Ground state of 21 particles with the inverse-cube repulsion 1/r³ on an open cylinder

21 identical classical particles lie on the cylinder ρ = 1, 0 ≤ z ≤ 2 (ρ is the distance from the z axis). Each of the 210 pairs adds v = 1/r³, with r the straight-line distance. Enclose the lowest energy E₀ over all configurations.

Bounds are rounded outwards (lower ones down, upper ones up). Gaps come from the printed bounds, and shares of the gap are rounded so that they add up.

The tangent in r² at r = 2.05 gives v ≥ 0.29018 − 0.041431r² (rounded outwards). All points lie in a ball of squared radius 2, so Σ_pairs r² ≤ 882, and E₀ ≥ 24.3. A regular 21-gon at ρ = 1 has the distances 0.298, 0.59, 0.868, 1.127, 1.36, 1.564, 1.732, 1.862, 1.95, 1.994. Unrounded, they give v = 37.76, 4.881, 1.530, 0.6993, 0.3972, 0.2616, 0.1925, 0.1550, 0.1349, 0.1261, so E₀ ≤ 969.

The best of 600 numerical descents (point group D7h), with its particles grouped by place on the meridian, and with distances and energies from the unrounded positions:
particles | ρ | z | azimuths φ (°) | nearest r | Σv within
7 | 1 | 0 | 0 51 103 154 206 257 309 | 0.868 | 13.4876
7 | 1 | 1 | 26 77 129 180 231 283 334 | 0.868 | 13.4876
7 | 1 | 2 | 0 51 103 154 206 257 309 | 0.868 | 13.4876
Pairs between rows add 16.3298 (1 with 2), 3.7241 (1 with 3), 16.3298 (2 with 3). The total, verified and rounded up, gives E₀ ≤ 76.847.

Let K(x, x′) = Σ_m K_m(s, s′) cos m(φ − φ′), s being the place on the meridian. If each K_m is a positive semidefinite form in a few functions of s, then Σ_ij K, with i = j included, is a sum of squares. Subtracting it and sharing the one-body terms among the pairs gives E₀ ≥ 210 min [v − 2K(x, x′) + W(x) + W(x′)] with W = −K(x, x)/20. With functions adapted to the trial configuration above, a semidefinite program picks K at sampled positions, and the minimum is then bounded rigorously on small cells that cover all positions. Its dual, the relaxed optimum, is a pair distribution that no configuration need have. The table gives its (uncertified) particle count and mean z in zones cut midway between the rows above. Gaps are relative to 21a|v′(a)| = 96.3, with a = 0.868 the median nearest distance.
functions for m = 0, 1, … | relaxed optimum | lower bound | gap | seconds
4 2 2 | 8.57 at 0.01, 3.98 at 1, 8.45 at 2 | 45.5 | 33% | 3.4
5 3 3 3 1 | 7.94 at ≈0, 5.11 at 1, 7.95 at 2 | 66.4 | 11% | 4.0
6 5 5 4 4 3 1 | 7.41 at 0.02, 6.19 at 1, 7.4 at 1.98 | 75.62 | 1.3% | 4.5
8 7 7 7 6 5 5 4 3 1 | 7.22 at ≈0, 6.56 at 1, 7.22 at 2 | 76.527 | 0.33% | 6.4
11 10 9 9 9 8 8 7 7 6 5 4 2 | 7.19 at ≈0, 6.62 at 1, 7.19 at 2 | 76.618 | 0.24% | 26

A harmonic costs nothing on a thin ring where its own sum vanishes. On the trial's first row of 7, the unrounded angles give Σ_ij cos m(φ − φ′) = 0, 0, 0, 0, 0, 0, 49, 0, 0, 0, 0, 0 for m = 1 to 12. Of the best kernel's gap of 0.229 (with shares from unrounded values), 51% is the trial's Σ_ij K, led by m = 0 (51%). Passing from sampled positions to whole cells loses 12%, and the rest is pairs above the minimum.

The number n of particles with 0.5 < z < 1.5 is 7 in the trial and 6.62 in the best kernel's relaxed optimum. Once n is fixed, pairs with two, one or no particles there can have separate minima. For n = 7 a new kernel gives 21 × 0.44501 + 98 × 0.389975 + 91 × 0.321639 ≥ 76.831. One more kernel is made for n = 0 to 6 together and one for n = 8 to 21 together (63 s in all), and each n takes the best bound from any kernel, the earlier ones included:
n | E, at least
0 to 4 | 79.721
5 | 78.421
6 | 76.819
7 | 76.831
8 | 78.473
9 | 80.142
10 to 21 | 81.712
Bounds above 76.847 rule out all but n = 6 and 7 for a ground state. In all, 76.819 ≤ E₀ ≤ 76.847, a gap of 0.029% against the tangent's 55%.